Two qubits with XY exchange, and one mode with transverse coupling

With Pauli matrices X, Y, Z and an untruncated oscillator a, in units of a's quantum,
H = 0.5Z₁ + Z₂ + X₁X₂ + Y₁Y₂ + a†a + 0.8(X₁ + X₂)(a + a†).
Bound the ground energy E from below, by sums of squares and by constraints on the ground state's moments.

Bounds are rounded outwards (lower ones down, upper ones up). Gaps and percentages come from the printed numbers, unless stated otherwise.

H is real and commutes with Z₁Z₂(−1)^(a†a). A Ritz state with up to 16 quanta gives E ≤ −2.17175001, which is S ≈ 0.110 below the uncoupled level at −2.062. Dropping the square A†A with A = 0.8(X₁ + X₂) + a leaves −1.28 + 0.5Z₁ + Z₂ − 0.28X₁X₂ + Y₁Y₂, so E ≥ −3.2520, a gap of 9.8 S.

Any other squares A†A may be dropped too, if what remains acts on the qubits alone. Letting A combine a, a† and qubit operators of the same symmetry gives −2.3220, closing 86% of that gap. Further terms in A, the best pair first, with the runners-up in brackets:
Z₁Z₂a and Z₁Z₂a†: −2.2362, 94% closed (in their place, the pair with Z₁a would reach about −2.2559 and that with Y₁Y₂a −2.2775).
X₁X₂a and X₁X₂a†: −2.2045, 97% closed (in their place, the pair with Y₁Y₂a would reach about −2.2045 and that with Z₁a −2.2124).
Y₁Y₂a and Y₁Y₂a†: −2.1800, 99% closed (in their place, the pair with Z₁a would reach about −2.1997 and that with Z₂a −2.2005).

Pruned and rounded, such a certificate is H = R + Σ Qᵢⱼvᵢ†vⱼ, with Q positive semidefinite and given by its lower triangle:
v = (X₁, iY₁, X₂, iY₂, iZ₁Y₂, a, a†),
Q = [0.643; −0.24, 0.132; 0.647, −0.271, 0.674; −0.317, 0.174, −0.359, 0.231; 0.179, −0.098, 0.203, −0.13, 0.075; 0.626, −0.145, 0.567, −0.192, 0.109, 0.798; 0.174, −0.145, 0.233, −0.192, 0.109, 0, 0.202].
Expanding reproduces H's terms with oscillators, here up to adjoints:
X₁a: 0.626 + 0.174 = 0.8
X₂a: 0.567 + 0.233 = 0.8
a†a: 0.798 + 0.202 = 1
iY₁a: 0.145 − 0.145 = 0
iY₂a: 0.192 − 0.192 = 0
iZ₁Y₂a: −0.109 + 0.109 = 0
What remains is R = −1.957 + 0.28Z₁ + 0.282Z₂ − 0.294(X₁X₂ − Y₁Y₂) + 0.406Z₁Z₂, whose lowest eigenvalue gives E ≥ −2.365. This short version closes 82% of the first gap.

Allowing every A that is linear in the oscillator is the same as minimizing ⟨H⟩ over moments of degree 2 with all ⟨A†A⟩ ≥ 0, and gives −2.1796. An eigenstate also has ⟨[H, O]⟩ = 0, which that optimum violates. Of the most violated cases, these four gain most, with shares from unrounded bounds:
[H, Z₁X₂a] = −0.8Z₁ − 0.8iY₁X₂ − 2iY₁a − Z₁X₂a + 2iZ₁Y₂a − 1.6i(Y₁X₂a² + Y₁X₂a†a) has the mean −0.38. Imposed alone, it closes 92% of what is left.
[H, X₁X₂a²] = −1.6(X₁a + X₂a) − 2X₁X₂a² + 2iX₁Y₂a² + iY₁X₂a² has the mean 0.85. Imposed alone, it closes 91% of what is left.
[H, X₁Z₂a] = −0.8Z₂ − 0.8iX₁Y₂ − 2iY₂a − X₁Z₂a + iY₁Z₂a − 1.6i(X₁Y₂a² + X₁Y₂a†a) has the mean −0.41. Imposed alone, it closes 89% of what is left.
[H, iY₁a] = −0.8Z₁ − 0.8iY₁X₂ + X₁a − iY₁a − 2Z₁X₂a − 1.6(Z₁a² + Z₁a†a) has the mean 0.41. Imposed alone, it closes 62% of what is left.
A ground state has ⟨O†[H, O]⟩ ≥ 0 as well, since O cannot lower its energy. One case limits the fourth moment:
O = a²: ⟨1.6(X₁a†²a + X₂a†²a) + 2a†²a²⟩ ≤ 0.

In the table O runs over the products whose commutator fits the degree, and ⟨Oᵢ†[H, Oⱼ]⟩ is a positive matrix.
constraints | moments | lower bound | gap/S | time
degree 2: squares | 27 | −2.1796 | 0.071 | 10 ms
and [H, O] | 27 | −2.171806 | 5.1e-4 | 20 ms
and O†[H, O] | 27 | −2.171806 | 5.1e-4 | 40 ms
degree 4: squares alone | 65 | −2.1796 | 0.071 | 40 ms
and O†[H, O] for O = a² | 65 | −2.171790 | 3.6e-4 | 30 ms
and [H, O] | 65 | −2.1717577 | 7.0e-5 | 40 ms
and O†[H, O] | 65 | −2.17175003* | 1.8e-7 | 0.2 s
*Proved, but the solver was too inaccurate to tell whether these constraints give more.
Squares of degree 4 alone gain nothing, as their quartic terms cannot cancel. The solver's residuals are bounded with the ground state's ‖aᵏψ‖ ≤ 1.6ᵏ, which follows from taking those powers for O. Maximizing ⟨H⟩ under the last row's constraints gives E ≤ −2.1698 with no trial state.

With ⟨H⟩ held below the Ritz bound, the sixth row encloses these moments of the equal mixture of ground states:
moment | first row's optimum (uncertified) | proved
⟨Z₁⟩ | −0.419 | [0.15, 0.19]
⟨Z₂⟩ | −0.637 | [−0.618, −0.611]
⟨X₁X₂⟩ | 0.748 | [−0.14, −0.09]
⟨Y₁Y₂⟩ | −0.236 | [−0.58, −0.55]
⟨X₁a⟩ | −1.154 | [−0.75, −0.72]
⟨X₂a⟩ | −0.966 | [−0.41, −0.38]
⟨a²⟩ | 1.696 | [0.88, 0.93]
⟨a†a⟩ | 1.546 | [0.83, 0.86]